A stack of five layers of electrons

Fermions with the Coulomb interaction fill parallel planes, each with density 1/(πr_s²) and a neutralizing background in that plane, with no tunnelling. In Hartree units, we bound the ground-state energy per particle, ε, for d = 15, 40 and 100.

Layer | Height z | Charge | r_s | Flavours | Principal masses
1 | 0 | −1 | 60 | 6 | 0.5, 2
2 | d | −1 | 50 | 2 | 5
3 | 2d | −1 | 40 | 2 | 5
4 | 3d | −1 | 60 | 2 | 1
5 | 4d | −1 | 30 | 2 | 1

Bounds on ε are rounded outwards (lower ones down, upper ones up). Gaps and the trial's gain come from the printed numbers.

A layer with ν flavours has kinetic energy at least t = 1/(ν m r_s²), and its Fermi sea has the exchange energy −8/(3π√ν r_s), with m the masses' geometric mean and exchange reduced by the ellipse. From above, each layer is independently a sea, a polarized sea or a crystal (a polarized determinant of Gaussians on a triangular lattice). Let x be its share of the particles.

Layer | Share x | t | Exchange | Best state | Kinetic | Potential
1 | 100/969 | 0.0000463 | −0.00561 | crystal | 0.00114 | −0.01735
2 | 144/969 | 0.0000400 | −0.0120 | crystal | 0.000577 | −0.02155
3 | 225/969 | 0.0000625 | −0.0150 | crystal | 0.000778 | −0.02682
4 | 100/969 | 0.000139 | −0.0100 | crystal | 0.00106 | −0.01751
5 | 400/969 | 0.000556 | −0.0200 | crystal | 0.00308 | −0.03426
So Σxt = 0.00027 and ε ≤ −0.0254.

From below (Onsager, Lieb–Narnhofer), smear each charge of layer i, and its background, over a ball of radius Rᵢ, and let zᵢⱼ be the layers' distances. By Newton's theorem that can only lower repulsion. The smeared energy is positive, once the self-energies 3x/(5R) are added. A sheet's potential is −2πn|z|, so unsmearing the backgrounds costs xᵢ⟨|zᵢⱼ + h − h′| − zᵢⱼ⟩/r_s,j² for each ordered pair of layers, h and h′ being heights in their balls. Within a layer that's 18xR/(35r_s²). For hollow shells 3/5 and 18/35 become 1/2 and 2/3.

d = 15 | 1 | 2 | 3 | 4 | 5
R | 37 | 31 | 28 | 27 | 28
R/r_s | 0.62 | 0.62 | 0.70 | 0.45 | 0.93
self-energy | 0.00167 | 0.00288 | 0.00498 | 0.00229 | 0.00885
own background | 0.00055 | 0.00095 | 0.00209 | 0.00040 | 0.00660
The overlap 4–5 (27 + 28 > 15) costs 0.00087, 2–3 (31 + 28 > 15) costs 0.00085, 1–2 (37 + 31 > 15) costs 0.00053, 3–4 (28 + 27 > 15) costs 0.00049 and 3–5 (28 + 28 > 30) costs 0.00027. The remaining overlaps 1–3, 1–4, 1–5, 2–4 and 2–5 together cost 0.00022. So ε ≥ 0.00027 − 0.02067 − 0.01059 − 0.00323, which certifies −0.0343.

d = 40 | 1 | 2 | 3 | 4 | 5
R | 51 | 41 | 38 | 41 | 32
R/r_s | 0.85 | 0.82 | 0.95 | 0.68 | 1.1
self-energy | 0.00121 | 0.00217 | 0.00367 | 0.00151 | 0.00774
own background | 0.00075 | 0.00125 | 0.00284 | 0.00060 | 0.00755
The overlap 2–3 (41 + 38 > 40) costs 0.00018, 1–2 (51 + 41 > 40) costs 0.00017, 4–5 (41 + 32 > 40) costs 0.00014 and 3–4 (38 + 41 > 40) costs 0.00012. The remaining overlaps 1–3 and 2–4 together cost less than 0.00001. So ε ≥ 0.00027 − 0.01630 − 0.01299 − 0.00062, which certifies −0.0297.

d = 100 | 1 | 2 | 3 | 4 | 5
R | 65 | 54 | 43 | 65 | 32
R/r_s | 1.1 | 1.1 | 1.1 | 1.1 | 1.1
self-energy | 0.00095 | 0.00165 | 0.00324 | 0.00095 | 0.00774
own background | 0.00096 | 0.00165 | 0.00321 | 0.00096 | 0.00755
The overlaps 1–2 and 3–4 together cost less than 0.00001. So ε ≥ 0.00027 − 0.01453 − 0.01433 − 0.00001, which certifies −0.0286.

ε ≥ | d = 15 | d = 40 | d = 100
equal shells | −0.0360 (R = 23) | −0.0313 (R = 29) | −0.0308 (R = 32)
unequal shells | −0.0358 | −0.0309 | −0.0298
unequal balls | −0.0343 | −0.0297 | −0.0286
best gap/0.0257, the trial's gain over Σxt | 35% | 17% | 12%